Frustrating spins 5/2 on a tetrahedron with a dangling site

All 5 sites have spin s = 5/2. H = Σ J Sᵢ·Sⱼ over 7 bonds:
J = 3 on 4–5
J = 2 on 1–3, 1–4, 2–3, 2–4
J = x on 1–2, 3–4
As x rises from 0, bound the first point x* at which the ground state's total spin changes.

Bounds are rounded outwards (lower ones down, upper ones up), and the intercepts and slopes of the states' lines are rounded up. Percentages come from the printed bounds.

Write H = A + xB. For x ≤ 0, Lieb–Mattis applies to the sublattices {1,2,5} and {3,4}, of spins 3×5/2 = 15/2 and 2×5/2 = 5, so S = 5/2. Let E be the lowest energy with S = 5/2, and F that of the other 12 sectors. Certified diagonalization (<0.1 s) gives, at x = 0:
S | multiplets | energy ≥ | slope ⟨B⟩ ≤
1/2 | 45 | −64.587 | 11.734
3/2 | 84 | −71.839 | 11.975
5/2 | 111 | −79.059 | 12.235
7/2 | 120 | −73.598 | 11.757
9/2 | 115 | −66.342 | 11.252
11/2 | 100 | −57.176 | 10.762
The 7 sectors left out have energy ≥ −45.986.

Split B into solvable pieces:
  S₁·S₂ ≥ −(5/2)×(5/2 + 1) = −8.75
  S₃·S₄ ≥ −(5/2)×(5/2 + 1) = −8.75
So B ≥ −8.75 − 8.75 = −17.5. By Weyl, F ≥ −73.598 − 17.5x while E's state at x = 0 gives E ≤ −79.058 + 12.235x, so x* ≥ 5.46/29.735 ≥ 0.183.

E and F are concave, so they lie above their chords and below their states' lines ⟨A⟩ + x⟨B⟩. The spin holds while one of E's lines is under F's chords, and has changed once one of F's lines is under E's chords. A coarse scan first finds the spin changed at x = 2, so start there.
x = 2: E ≥ −55.155 with line −23.341 − 15.906x, and F ≥ −55.429 (S = 3/2) with line −27.535 − 13.946x.
  −79.058 + 12.235x minus F's chord is −5.46 at 0 and 0.841 at 2, so x* ≥ 2×5.46/6.301 ≥ 1.73.
  −27.535 − 13.946x minus E's chord is 51.524 at 0 and −0.272 at 2, so x* ≤ 2×51.524/51.796 ≤ 1.99.
x = 1.9: E ≥ −56.297 with line −78.099 + 11.476x, and F ≥ −56.009 (S = 3/2) with line −67.249 + 5.917x.
  [0, 1.9] is safe: at worst, at 1.9, −56.294 < −56.009.
  −78.099 + 11.476x minus F's chord is −0.2856 at 1.9 and 0.282 at 2, so x* ≥ 1.9 + 0.1×0.2856/0.5676 ≥ 1.9503.
  −67.249 + 5.917x minus E's chord is 0.2903 at 1.9 and −0.26 at 2, so x* ≤ 1.9 + 0.1×0.2903/0.5503 ≤ 1.9528.

So 1.9503 ≤ x* ≤ 1.9528. The width is 0.13% of the lower end, and Weyl's bound reached 9.4% of that end. To first order in x, S = 7/2 would cross at (−73.598 + 79.059)/(12.235 − 11.757) ≈ 11.4. Classical spins start to cant near 2.00. Further diagonalization finds a ground state with S = 3/2 at x = 1.96 and 2; S = 5/2 at x = 3, 4, 6, 10 and 20.